Which excitation classes a density-matrix bound needs: singlet germylene (GeH₂), (6e, 6o)

The model geometry, chosen for the singlet, is C2v, with these bond lengths in Å: each Ge–H 1.60. Angle: H1–Ge–H2 91°. H is the Coulomb Hamiltonian of 6 electrons in the 6 natural orbitals of a ¹A₁ CASSCF/cc-pVDZ solution, with 14 inner orbitals (7 a₁, 1 a₂, 3 b₁, 3 b₂) kept full. This finite model is defined by its integrals in double precision, and its lower bounds say nothing about the continuum.

Orbitals (C2v labels; main atomic weights):
1 (a₁): σ(Ge–H); H 1s 48%, Ge 4s 35%
2 (b₂): σ(Ge–H); H 1s 58%, Ge 4p 41%
3 (a₁): on Ge; Ge 4s 49%, Ge 4p 46%
4 (b₁): Ge 4pπ
5 (b₂): σ*(Ge–H); Ge 4p 57%, H 1s 41%
6 (a₁): σ*(Ge–H); H 1s 45%, Ge 4p 36%

The determinant Φ with occupations |222000⟩ lies at −2076.4425 hartree. E is H's lowest singlet eigenvalue, in millihartree (mEh) from there, and −E will be called the correlation energy. If operators are sorted by whether each index is filled or empty in Φ, which classes tighten the lower bound?

Energy bounds are rounded outwards (lower ones down, upper ones up). The gaps and percentages that follow come from the printed numbers.

⟨H⟩ is linear in the one- and two-electron density matrices (the moments), so its minimum under conditions that every state obeys is a lower bound, here certified in interval arithmetic. The minimizing moments are called the optimum. With annihilators a, occupations n = a†a and their total N, ⟨B†B⟩ ≥ 0 for any linear combination B of monomials aa (D), a†a† (Q) or a†a (G). For aaa (T1) or a†aa (T2), the three-electron terms cancel in ⟨B†B + BB†⟩ ≥ 0. The moments are spin-invariant, and obey the sum rules ⟨X(N − 6)⟩ = ⟨XS_z⟩ = 0 for X = 1 or a†a.

Full CI (56 ¹A₁ functions) gives a state Ψ with the leading weights |222000⟩ 0.940, |220200⟩ 0.030, |112011⟩ 0.0079, |202020⟩ 0.0057, |211011⟩ 0.0039, |202002⟩ 0.0032 and occupations 1.982, 1.969, 1.927, 0.064, 0.031, 0.026. Ψ proves E ≤ −50.2609 and is numerically exact, so a lower bound's gap to that is its own slack. DQG gives E ≥ −53.70 in 0.2 s, a gap of 3.4391 mEh, or 6.8% of the correlation energy.

Write o for an annihilator on the filled orbitals 1, 2 and 3, and v for one on the empty 4, 5 and 6. The column Φ has ⟨B†B⟩, or ⟨B†B + BB†⟩, in Φ for a monomial B on distinct spin orbitals. Moments are uncertified. Barring one class of monomials from the B of DQG gives:
class | monomials | Φ | E ≥ without it | factor on the gap
oo (D) | C(6,2) = 15 | 1 | −55.58 | ×1.55
ov (D) | 6×6 = 36 | 0 | −53.91 | ×1.06
vv (D) | C(6,2) = 15 | 0 | −55.67 | ×1.57
o†o† (Q) | C(6,2) = 15 | 0 | −58.80 | ×2.48
o†v† (Q) | 6×6 = 36 | 0 | −55.06 | ×1.40
v†v† (Q) | C(6,2) = 15 | 1 | −58.62 | ×2.43
o†o (G) | 6×6 = 36 | 0 | −61.01 | ×3.13
o†v (G) | 6×6 = 36 | 0 | −61.70 | ×3.33
v†o (G) | 6×6 = 36 | 1 | −59.56 | ×2.70
v†v (G) | 6×6 = 36 | 0 | −57.13 | ×2.00

Without vv, the optimum violates D, for example on orbitals 3 [on Ge], 4 [Ge 4pπ] and 5 [σ*(Ge–H)]. Take B₁ = a₃↓a₃↑, B₂ = a₄↓a₄↑ and B₃ = a₅↓a₅↑.
rounded mean of | Ψ | optimum
B₁†B₁ = n₃↑n₃↓ | 0.960 | 0.955
B₂†B₂ = n₄↑n₄↓ | 0.032 | 0.037
B₃†B₃ = n₅↑n₅↓ | 0.010 | 0.008
B₁†B₂ = a†₃↑a†₃↓a₄↓a₄↑ | −0.171 | −0.180
B₁†B₃ = a†₃↑a†₃↓a₅↓a₅↑ | −0.046 | −0.074
B₂†B₃ = a†₄↑a†₄↓a₅↓a₅↑ | 0.008 | −0.019
For B = B₁ + 3B₂ + 3B₃, the last column gives ⟨B†B⟩ = 0.955 + 9×0.037 + 9×0.008 − 6×0.180 − 6×0.074 − 18×0.019 = −0.506, against 0.180 in Ψ.

Without o†o†, the optimum violates Q, for example on orbitals 3 [on Ge], 4 [Ge 4pπ] and 5 [σ*(Ge–H)]. Take B₁ = a†₅↑a†₅↓, B₂ = a†₄↑a†₄↓ and B₃ = a†₃↑a†₃↓.
rounded mean of | Ψ | optimum
B₁†B₁ = (1−n₅↑)(1−n₅↓) = 1 − n₅↑ − n₅↓ + n₅↑n₅↓ | 0.978 | 0.978
B₂†B₂ = (1−n₄↑)(1−n₄↓) = 1 − n₄↑ − n₄↓ + n₄↑n₄↓ | 0.968 | 0.961
B₃†B₃ = (1−n₃↑)(1−n₃↓) = 1 − n₃↑ − n₃↓ + n₃↑n₃↓ | 0.033 | 0.036
B₁†B₂ = a₅↓a₅↑a†₄↑a†₄↓ = a†₄↑a†₄↓a₅↓a₅↑ | 0.008 | 0.021
B₁†B₃ = a₅↓a₅↑a†₃↑a†₃↓ = a†₃↑a†₃↓a₅↓a₅↑ | −0.046 | −0.089
B₂†B₃ = a₄↓a₄↑a†₃↑a†₃↓ = a†₃↑a†₃↓a₄↓a₄↑ | −0.171 | −0.182
For B = B₁ + 2B₂ + 9B₃, the last column gives ⟨B†B⟩ = 0.978 + 4×0.961 + 81×0.036 + 4×0.021 − 18×0.089 − 36×0.182 = −0.332, against 0.571 in Ψ.

Without o†v, the optimum violates G, for example on orbitals 1 [σ(Ge–H)], 4 [Ge 4pπ] and 6 [σ*(Ge–H)]. Take B₁ = a†₁↑a₆↓ and B₂ = a†₄↑a₄↓.
rounded mean of | Ψ | optimum
B₁†B₁ = (1−n₁↑)n₆↓ = n₆↓ − n₁↑n₆↓ | 0.0051 | 0.0175
B₂†B₂ = (1−n₄↑)n₄↓ = n₄↓ − n₄↑n₄↓ | 0.0000 | 0.0026
B₁†B₂ = a†₆↓a₁↑a†₄↑a₄↓ = −a†₄↑a†₆↓a₄↓a₁↑ | 0.0000 | 0.0115
In the last column the cross term's size exceeds the Cauchy–Schwarz limit √(0.0175×0.0026) = 0.0067. For B = B₁ − 2B₂, ⟨B†B⟩ = 0.0175 + 4×0.0026 − 4×0.0115 = −0.0181, against 0.0051 in Ψ.

Now add one three-index class to DQG. An eigenvalue is the least value of a condition's mean square over B with coefficients of norm 1, here at the DQG optimum (– if above −10⁻⁵).
class | monomials | Φ | eigenvalue | E ≥ | gap closed
ooo (T1) | C(6,3) = 20 | 1 | – | −53.70 | 0%
oov (T1) | C(6,2)×6 = 90 | 0 | −0.0030 | −52.84 | 25%
ovv (T1) | 6×C(6,2) = 90 | 0 | −0.0022 | −52.87 | 24%
vvv (T1) | C(6,3) = 20 | 1 | – | −53.70 | 0%
o†oo (T2) | 6×C(6,2) = 90 | 0 | −0.0015 | −53.54 | 4.7%
o†ov (T2) | 6×6×6 = 216 | 0 | −0.0022 | −53.16 | 16%
o†vv (T2) | 6×C(6,2) = 90 | 1 | – | −53.70 | 0%
v†oo (T2) | 6×C(6,2) = 90 | 1 | – | −53.70 | 0%
v†ov (T2) | 6×6×6 = 216 | 0 | −0.0027 | −52.73 | 28%
v†vv (T2) | 6×C(6,2) = 90 | 0 | −0.0020 | −53.50 | 5.8%

Within v†ov, the DQG optimum violates T2, for example on orbitals 1 [σ(Ge–H)] and 5, 6 [σ*(Ge–H)]. Take B₁ = a†₆↓a₅↑a₁↓ and B₂ = a†₅↓a₆↑a₁↓ (braces are anticommutators).
rounded mean of | Ψ | DQG
{B₁†, B₁} = n₁↓n₅↑(1−n₆↓) + (1−n₁↓)(1−n₅↑)n₆↓ = n₆↓ + n₁↓n₅↑ − n₁↓n₆↓ − n₅↑n₆↓ | 0.0110 | 0.0132
{B₂†, B₂} = n₁↓(1−n₅↓)n₆↑ + (1−n₁↓)n₅↓(1−n₆↑) | 0.0052 | 0.0007
{B₁†, B₂} = −[n₁↓ + (1−n₁↓)]a†₅↑a†₅↓a₆↓a₆↑ = −a†₅↑a†₅↓a₆↓a₆↑ | −0.0072 | −0.0067
In the last column the cross term's size exceeds the Cauchy–Schwarz limit √(0.0132×0.0007) = 0.0030. For B = B₁ + 2B₂, ⟨B†B + BB†⟩ = 0.0132 + 4×0.0007 − 4×0.0067 = −0.0108, against 0.0030 in Ψ. Alone, this 2×2 block gives E ≥ −53.27, closing 13% of the gap.

Two classes in the same B also bring their cross terms. The best six of the 21 pairs within T1 or T2:
pair | their separate shares | E ≥ | gap closed
o†ov with v†ov | 16% and 28% | −51.781 | 56%
ovv with ooo | 24% and 0% | −51.875 | 53%
oov with ovv | 25% and 24% | −51.952 | 51%
oov with vvv | 25% and 0% | −51.976 | 50%
o†vv with v†ov | 0% and 28% | −52.125 | 46%
o†oo with v†ov | 4.7% and 28% | −52.238 | 43%

Across o†ov and v†ov, the DQG optimum violates T2, for example on orbitals 2 [σ(Ge–H)], 3 [on Ge] and 5, 6 [σ*(Ge–H)]. Take B₁ = a†₃↓a₆↑a₂↑, B₂ = a†₃↓a₅↑a₃↑ and B₃ = a†₆↓a₅↑a₃↑, with {B₁†, B₃} = 0.
rounded mean of | Ψ | DQG
{B₁†, B₁} = n₂↑(1−n₃↓)n₆↑ + (1−n₂↑)n₃↓(1−n₆↑) = n₃↓ − n₂↑n₃↓ + n₂↑n₆↑ − n₃↓n₆↑ | 0.00835 | 0.00239
{B₂†, B₂} = n₃↑(1−n₃↓)n₅↑ + (1−n₃↑)n₃↓(1−n₅↑) | 0.00311 | 0.00216
{B₃†, B₃} = n₃↑n₅↑(1−n₆↓) + (1−n₃↑)(1−n₅↑)n₆↓ | 0.00764 | 0.00141
{B₁†, B₂} = [(1−n₃↓) + n₃↓]a†₂↑a†₆↑a₅↑a₃↑ = a†₂↑a†₆↑a₅↑a₃↑ | 0.00359 | 0.00225
{B₂†, B₃} = −[n₃↑n₅↑ − (1−n₃↑)(1−n₅↑)]a†₆↓a₃↓ = (1 − n₃↑ − n₅↑)a†₆↓a₃↓ | −0.00002 | −0.00141
For B = B₁ − B₂ − B₃, the last column gives ⟨B†B + BB†⟩ = 0.00239 + 0.00216 + 0.00141 − 2×0.00225 − 2×0.00141 = −0.00136, against 0.01188 in Ψ. Alone, this 3×3 block gains next to nothing.

Across ovv and ooo, the DQG optimum violates T1, for example on orbitals 2 [σ(Ge–H)], 3 [on Ge] and 5, 6 [σ*(Ge–H)]. Take B₁ = a₃↓a₃↑a₂↑, B₂ = a₆↓a₆↑a₂↑ and B₃ = a₅↓a₅↑a₂↑.
rounded mean of | Ψ | DQG
{B₁†, B₁} = n₂↑n₃↑n₃↓ + (1−n₂↑)(1−n₃↑)(1−n₃↓) = 1 − n₂↑ − n₃↑ − n₃↓ + n₂↑n₃↑ + n₂↑n₃↓ + n₃↑n₃↓ | 0.9480 | 0.9544
{B₂†, B₂} = n₂↑n₆↑n₆↓ + (1−n₂↑)(1−n₆↑)(1−n₆↓) | 0.0093 | 0.0096
{B₃†, B₃} = n₂↑n₅↑n₅↓ + (1−n₂↑)(1−n₅↑)(1−n₅↓) | 0.0069 | 0.0044
{B₁†, B₂} = [n₂↑ + (1−n₂↑)]a†₃↑a†₃↓a₆↓a₆↑ = a†₃↑a†₃↓a₆↓a₆↑ | −0.0167 | −0.0044
{B₁†, B₃} = [n₂↑ + (1−n₂↑)]a†₃↑a†₃↓a₅↓a₅↑ = a†₃↑a†₃↓a₅↓a₅↑ | −0.0460 | −0.0690
{B₂†, B₃} = [n₂↑ + (1−n₂↑)]a†₆↑a†₆↓a₅↓a₅↑ = a†₆↑a†₆↓a₅↓a₅↑ | 0.0072 | 0.0067
For B = B₁ − 4B₂ + 9B₃, the last column gives ⟨B†B + BB†⟩ = 0.9544 + 16×0.0096 + 81×0.0044 + 8×0.0044 − 18×0.0690 − 72×0.0067 = −0.2248, against 0.4429 in Ψ. Alone, this 3×3 block gives E ≥ −53.37, closing 9.6% of the gap.

From the best pair, classes are added according to the eigenvalue that they expose at the last optimum.
added | eigenvalue | spin-adapted operators | E ≥ | gap over −E | DQG gap closed | seconds
o†ov, v†ov | −0.0041 | 162 | −51.781 | 3.0% | 56% | 0.4
o†vv | −0.0026 | 198 | −51.187 | 1.8% | 73% | 0.3
o†oo | −0.0015 | 234 | −50.4469 | 0.37% | 95% | 0.4
v†vv | −0.00010 | 270 | −50.3795 | 0.24% | 97% | 0.4
v†oo | −0.00009 | 306 | −50.2761 | 0.030% | 99.6% | 0.4
ooo, oov, ovv, vvv | not calculated | 396 | −50.2761 | 0.030% | 99.6% | 0.6

With 41% of the operators, o†ov and v†ov bring 56% of what all of T1 and T2 bring.